Klein–Gordon levels of a spinless particle in the exponential well, from both sides

In the continuum in two dimensions (ħ = c = 1, unit mass), (E − V)²ψ = (1 − ∇²)ψ with V = −1.6e^(−0.2r). Bound the lowest positive E for |m| = 1, |m| = 2 and |m| = 3. Errors are relative to the binding energy 1 − E.

Bounds are rounded outwards (lower ones down, upper ones up). Errors come from the printed numbers.

In each sector, and for any φ(r), completing a square gives 1 − ∇² ≥ M = 1 + φ′ + (2|m| + 1)φ/r − φ². A solution needs (E − V)² ≥ M somewhere, and V ≤ 0, so E ≥ inf L with L = V + √M. From above, a trial energy E < 1 is at or above the level once ⟨(E − V)²⟩ ≥ 1 + ⟨p²⟩ in some state, so any reduced radial function u gives E ≤ ⟨V⟩ + √(1 + ⟨p²⟩ − ⟨V²⟩ + ⟨V⟩²). From a simple start, and with coefficients from convex optimization, each step adds the term that does best and can be rounded and proved in interval arithmetic, with near ties going to the shorter formula. A few of the others, picked by rank, are compared with it, using unrounded and uncertified optima. The tables give L at a few radii, the lower bound's error, and the time to round and prove it. Errors are measured from the middle of a validated node count's interval.

Take |m| = 1.
1. With φ = 0.7, M = 2.1/r + 0.51 and L ≥ 0.176, tightest at r ≈ 2.0.
2. Adding r e^(−0.2r) removes 95% of the error. That gain would be 97% as large with r/(25 + r²) and 23% with r/(5 + r). With φ = 0.08 + 0.4383r e^(−0.2r), M = 0.24/r + 0.9936 + 1.7532e^(−0.2r) − 0.157788r e^(−0.2r) − 0.19210689r²e^(−0.4r) and L ≥ 0.2422, tightest at r ≈ 1.2 and 2.9.
3. Adding 1/(2 + r) removes 78% of the error. That gain would be 88% as large with e^(−0.5r) and 8.3% with r/(25 + r²). With φ = 0.83 + 0.1897r e^(−0.2r) − 1.66/(2 + r), M = 2.49/r + 0.3111 + 0.7588e^(−0.2r) − 0.352842r e^(−0.2r) − 4.98/(r(2 + r)) + 2.7556/(2 + r) − 0.03598609r²e^(−0.4r) + 0.629804r e^(−0.2r)/(2 + r) − 1.0956/(2 + r)² and L ≥ 0.24502, tightest at r ≈ 1.1.
4. Adding r/(1 + r) removes 68% of the error. That gain would be 95% as large with e^(−0.1r) and 84% with r e^(−0.5r). With φ = 1.04 + 0.1472r e^(−0.2r) − 2.0785/(2 + r) − 0.0707r/(1 + r), φ′ + 3φ/r = 3.12/r + 0.02944(20 − r)e^(−0.2r) − 4.157(3 + r)/(r(2 + r)²) − 0.0707(4 + 3r)/(1 + r)² and L ≥ 0.24557, tightest at r ≈ 0.36, 1.3 and 2.9.
A node count gives 0.2458254 < E < 0.2458255.
step | L(0.6) | L(1.4) | L(2.3) | L(3.4) | L(5) | error | time
1 | 0.583 | 0.208 | 0.183 | 0.251 | 0.376 | 9.3% | 20 ms
2 | 0.2573 | 0.2427 | 0.2432 | 0.2433 | 0.2753 | 0.48% | 50 ms
3 | 0.24541 | 0.24505 | 0.24504 | 0.24569 | 0.25518 | 0.11% | 0.1 s
4 | 0.24563 | 0.24558 | 0.24561 | 0.24568 | 0.24897 | 0.034% | 0.3 s
u = r^(3/2) e^(−0.73r) has ⟨p²⟩ = 0.5329, ⟨V⟩ ≈ −0.9574 and ⟨V²⟩ ≈ 0.9719, so the root is about 1.2156 and E ≤ 0.259 (1.7%). u = r^(3/2) e^(−1.07√(r² + 6.25)) has ⟨p²⟩ ≈ 0.5430158, ⟨V⟩ ≈ −0.9805910 and ⟨V²⟩ ≈ 1.0003013, so the root is about 1.2264882 and E ≤ 0.245898 (0.0096%). The Schrödinger level, near 0.2877 with its rest mass, is too high by about 5.6%.

Take |m| = 2.
1. With φ = 0.8, M = 4/r + 0.36 and L ≥ 0.422, tightest at r ≈ 2.9.
2. Adding r e^(−0.2r) removes 81% of the error. That gain would be 99% as large with r/(25 + r²). With φ = 0.04 + 0.44r e^(−0.2r), M = 0.2/r + 0.9984 + 2.64e^(−0.2r) − 0.1232r e^(−0.2r) − 0.1936r²e^(−0.4r) and L ≥ 0.4574, tightest at r ≈ 3.5.
3. Adding r/(5 + r) removes 85% of the error. That gain would be 98% as large with e^(−0.1r). With φ = 0.1 + 0.234r e^(−0.2r) + 0.785r/(5 + r), M = 0.5/r + 0.99 + 1.404e^(−0.2r) − 0.0936r e^(−0.2r) + 4.71/(5 + r) − 0.157r/(5 + r) − 0.054756r²e^(−0.4r) − 0.36738r²e^(−0.2r)/(5 + r) − 0.785r/(5 + r)² − 0.616225r²/(5 + r)² and L ≥ 0.4643, tightest at r ≈ 1.9 and 4.3.
A node count gives 0.4655471 < E < 0.4655472.
step | L(1) | L(2.2) | L(3.2) | L(4.6) | L(7) | error | time
1 | 0.778 | 0.445 | 0.425 | 0.471 | 0.571 | 8.1% | 20 ms
2 | 0.4590 | 0.4616 | 0.4578 | 0.4658 | 0.5480 | 1.5% | 50 ms
3 | 0.4778 | 0.4646 | 0.4651 | 0.4645 | 0.4807 | 0.23% | 0.1 s
u = r^(5/2) e^(−0.81r) has ⟨p²⟩ = 0.6561, ⟨V⟩ ≈ −0.79576 and ⟨V²⟩ ≈ 0.68112, so the root is about 1.26815 and E ≤ 0.4724 (1.3%). u = r^(5/2) e^(−1.03√(r² + 6.25)) has ⟨p²⟩ ≈ 0.6649775, ⟨V⟩ ≈ −0.8103832 and ⟨V²⟩ ≈ 0.6935927, so the root is about 1.2759725 and E ≤ 0.465590 (0.0080%).

Take |m| = 3.
1. With φ = 0.79, M = 5.53/r + 0.3759 and L ≥ 0.603, tightest at r ≈ 3.6.
2. Adding r e^(−0.2r) removes 57% of the error. That gain would be 98% as large with r/(25 + r²). With φ = 0.01 + 0.45r e^(−0.2r), M = 0.07/r + 0.9999 + 3.6e^(−0.2r) − 0.099r e^(−0.2r) − 0.2025r²e^(−0.4r) and L ≥ 0.622, tightest at r ≈ 4.5.
3. Adding r/(400 + r²) removes 95% of the error. That gain would be about as large with r e^(−0.05r). With φ = 0.17 + 0.252r e^(−0.2r) + 21.97r/(400 + r²), M = 1.19/r + 0.9711 + 2.016e^(−0.2r) − 0.13608r e^(−0.2r) − 0.063504r²e^(−0.4r) + 175.76/(400 + r²) − 7.4698r/(400 + r²) − 11.07288r²e^(−0.2r)/(400 + r²) − 526.6209r²/(400 + r²)² and L ≥ 0.63543, tightest at r ≈ 3.0 and 5.7.
A node count gives 0.6361799 < E < 0.6361800.
step | L(2) | L(3) | L(4.2) | L(5.8) | L(8) | error | time
1 | 0.700 | 0.612 | 0.610 | 0.651 | 0.710 | 9.1% | 20 ms
2 | 0.645 | 0.634 | 0.623 | 0.635 | 0.700 | 3.9% | 50 ms
3 | 0.63996 | 0.63546 | 0.63584 | 0.63544 | 0.63952 | 0.21% | 0.1 s
u = r^(7/2) e^(−0.84r) has ⟨p²⟩ = 0.7056, ⟨V⟩ ≈ −0.65063 and ⟨V²⟩ ≈ 0.46367, so the root is about 1.29045 and E ≤ 0.6399 (1.0%). u = r^(7/2) e^(−1.04√(r² + 9)) has ⟨p²⟩ ≈ 0.7213675, ⟨V⟩ ≈ −0.6636516 and ⟨V²⟩ ≈ 0.4721979, so the root is about 1.2998473 and E ≤ 0.636196 (0.0044%).

Without the node counts, the best bounds above put the steps from one of these levels to the next between 0.2184 and 0.2201, and between 0.1698 and 0.1719.